Which solvable potential comes closest to the Hellmann pseudopotential?

In the continuum in three dimensions, H = −½∇² + V(r) in atomic units, with V(r) = −1/r + 20e^(−0.5r)/r. With n radial nodes, bound the levels (n = 0, ℓ = 3), (n = 1, ℓ = 2), (n = 3, ℓ = 0) and (n = 2, ℓ = 3) by pointwise comparison with solvable potentials. Errors, in brackets, are relative to the binding energy.

Bounds are rounded outwards (lower ones down, upper ones up). Errors and the gap come from the printed numbers.

Let U be V plus the centrifugal term. If U − W ≥ c everywhere, min–max puts each level above c plus W's level, and U − W ≤ c puts it below. Each c is proved in interval arithmetic, for rounded parameters. Only some of the forms tried are listed. On each side the last is the best, leaving aside any that barely improves on a simpler one. Errors are measured from the middle of the node count's interval.

For n = 0, ℓ = 3, U = −1/r + 20e^(−0.5r)/r + 6/r², and a validated node count gives −0.029099 < E < −0.029098.
- The Coulomb form, W = ½[s(s − 1)/r² − b/r], has the level ½[−b²/(2n + 2s)²]. With s = 4 and b = 1.91: W = 6/r² − 0.955/r and U − W ≥ −0.00242, tightest at r ≈ 17. Adding ½[−(1.91/8)²] ≈ −0.02850 gives E ≥ −0.0310 (6.5%).
- The Pöschl–Teller form, W = ½[α²s(s − 1)/sinh²(αr) − α²b(b + 1) sech²(αr)], has the level ½[−α²(b − s − 2n)²] if b > s + 2n. With α = 0.069, s = 3.99 and b = 5.56: W = 0.02839960305/sinh²(0.069r) − 0.0868254048 sech²(0.069r) and U − W ≥ −0.023925, tightest at r ≈ 12 and 24. Adding ½[−(0.069·1.57)²] ≈ −0.005868 gives E ≥ −0.02980 (2.4%).
- From below, the search found no gain from moving s away from 4 in the Coulomb form.
- Pöschl–Teller, with α = 0.051, s = 6.77 and b = 11: W = 0.05080130145/sinh²(0.051r) − 0.171666 sech²(0.051r) and U − W ≤ 0.00007, tightest at r ≈ 20 and ∞. Adding ½[−(0.051·4.23)²] ≈ −0.0232697 gives E ≤ −0.0231 (21%).
- Kratzer, with s = 7.55 and b = 5.74: W = 24.72625/r² − 2.87/r and U − W ≤ 0.04674, tightest at r ≈ 20. Adding ½[−(5.74/15.1)²] ≈ −0.07225 gives E ≤ −0.0255 (12%).
- The Eckart form, W = ½[s(s − 1)α²/sinh²(αr) − bα coth(αr)], has the level ½[−b²/(2n + 2s)² − α²(n + s)²] if b > 2α(n + s)². With α = 0.026, s = 7.68 and b = 6.58: W = 0.0173402112/sinh²(0.026r) − 0.08554 coth(0.026r) and U − W ≤ 0.08555, tightest at r ≈ 19 and ∞. Adding ½[−(6.58/15.36)² − 0.19968²] ≈ −0.11169 gives E ≤ −0.0261 (10%).
The gap is 13%. This is how far the two best curves lie from U:
r | 10 | 14 | 20 | 27 | 35
probability inside r | 2% | 13% | 51% | 85% | 98%
Pöschl–Teller, below | 0.00216 | 0.00029 | 0.00022 | 0.00022 | 0.00206
Eckart, above | 0.02650 | 0.00502 | 0.00009 | 0.00305 | 0.00661

For n = 1, ℓ = 2, U = −1/r + 20e^(−0.5r)/r + 3/r², and a validated node count gives −0.02432 < E < −0.02431.
- Coulomb, with s = 3 and b = 1.91: W = 3/r² − 0.955/r and U − W ≥ −0.00242, tightest at r ≈ 17. Adding ½[−(1.91/8)²] ≈ −0.02850 gives E ≥ −0.0310 (27%).
- Pöschl–Teller, with α = 0.059, s = 3 and b = 6.58: W = 0.010443/sinh²(0.059r) − 0.0868098742 sech²(0.059r) and U − W ≥ −0.02178, tightest at r ≈ 11 and 30. Adding ½[−(0.059·1.58)²] ≈ −0.00434 gives E ≥ −0.0262 (7.8%).
- The Morse form, W = ½[α²b²(e^(−2α(r − s)) − 2e^(−α(r − s)))], has the level ½[−α²(b − n − ½)²] if b > n + ½, on the whole line, which only lowers it. With α = 0.13, s = 12.3 and b = 2.14: W = 0.03869762[e^(−0.26(r − 12.3)) − 2e^(−0.13(r − 12.3))] and U − W ≥ −0.02264, tightest at r ≈ 9.7 and 30. Adding ½[−(0.13·0.64)²] ≈ −0.003461 gives E ≥ −0.0262 (7.8%).
- The pseudoharmonic form, W = ½[s(s − 1)/r² + b²r²], has the level ½[b(4n + 2s + 1)]. With s = 6.18 and b = 0.00364: W = 16.0062/r² + 0.0000066248r² and U − W ≤ −0.04172, tightest at r ≈ 49. Adding ½[0.00364·17.36] ≈ 0.03160 gives E ≤ −0.0101 (58%).
- Pöschl–Teller, with α = 0.028, s = 6.2 and b = 14: W = 0.01263808/sinh²(0.028r) − 0.08232 sech²(0.028r) and U − W ≤ 0, tightest at r ≈ 1.8, 34 and ∞. Adding ½[−(0.028·5.8)²] ≈ −0.01319 gives E ≤ −0.0131 (46%).
- Kratzer, with s = 6.88 and b = 4.4: W = 20.2272/r² − 2.2/r and U − W ≤ 0.0209, tightest at r ≈ 29. Adding ½[−(4.4/15.76)²] ≈ −0.03897 gives E ≤ −0.0180 (26%).

For n = 3, ℓ = 0, U = −1/r + 20e^(−0.5r)/r, and a validated node count gives −0.01425 < E < −0.01424.
- Pöschl–Teller, with α = 0.046, s = 1 and b = 8.51: W = −0.0856240458 sech²(0.046r) and U − W ≥ −0.01696, tightest at r ≈ 10 and 44. Adding ½[−(0.046·1.51)²] ≈ −0.00241 gives E ≥ −0.0194 (36%).
- Morse, with α = 0.098, s = 11.5 and b = 3.99: W = 0.0764483202[e^(−0.196(r − 11.5)) − 2e^(−0.098(r − 11.5))] and U − W ≥ −0.01664, tightest at r ≈ 8.5 and 47. Adding ½[−(0.098·0.49)²] ≈ −0.00115 gives E ≥ −0.0178 (25%).
- Pöschl–Teller, with α = 0.011, s = 5.61 and b = 21.1: W = 0.00156465705/sinh²(0.011r) − 0.028211755 sech²(0.011r) and U − W ≤ 0.00009, tightest at r ≈ 1.8, 77 and ∞. Adding ½[−(0.011·9.49)²] ≈ −0.00545 gives E ≤ −0.0053 (63%).
- Kratzer, with s = 6.16 and b = 3.15: W = 15.8928/r² − 1.575/r and U − W ≤ 0.00521, tightest at r ≈ 55. Adding ½[−(3.15/18.32)²] ≈ −0.01478 gives E ≤ −0.0095 (33%).

For n = 2, ℓ = 3, U = −1/r + 20e^(−0.5r)/r + 6/r², and a validated node count gives −0.013020 < E < −0.013019.
- Morse, with α = 0.075, s = 16.5 and b = 3.22: W = 0.029161125[e^(−0.15(r − 16.5)) − 2e^(−0.075(r − 16.5))] and U − W ≥ −0.01309, tightest at r ≈ 12 and 52. Adding ½[−(0.075·0.72)²] ≈ −0.00146 gives E ≥ −0.0146 (12%).
- Pöschl–Teller, with α = 0.036, s = 2.97 and b = 8.54: W = 0.0037913832/sinh²(0.036r) − 0.0527935968 sech²(0.036r) and U − W ≥ −0.01264, tightest at r ≈ 12 and 54. Adding ½[−(0.036·1.57)²] ≈ −0.00160 gives E ≥ −0.0143 (9.8%).
- Coulomb, with s = 4 and b = 2: W = 6/r² − 1/r and U − W ≥ 0, tightest at r = ∞. Adding ½[−(2/12)²] ≈ −0.013889 gives E ≥ −0.01389 (6.7%).
- Pseudoharmonic, with s = 6.67 and b = 0.00113: W = 18.90945/r² + 0.00000063845r² and U − W ≤ −0.01767, tightest at r ≈ 100. Adding ½[0.00113·22.34] ≈ 0.01262 gives E ≤ −0.0050 (62%).
- Pöschl–Teller, with α = 0.013, s = 6.68 and b = 19.4: W = 0.0032061328/sinh²(0.013r) − 0.03344172 sech²(0.013r) and U − W ≤ 0.00008, tightest at r ≈ 66 and ∞. Adding ½[−(0.013·8.72)²] ≈ −0.00643 gives E ≤ −0.0063 (52%).
- Kratzer, with s = 7.14 and b = 3.18: W = 21.9198/r² − 1.59/r and U − W ≤ 0.00547, tightest at r ≈ 2.2 and 54. Adding ½[−(3.18/18.28)²] ≈ −0.01513 gives E ≤ −0.0096 (26%).

By these comparisons, the step from (n = 0, ℓ = 3) up to (n = 1, ℓ = 2) is between −0.001 and 0.012, which leaves their order open.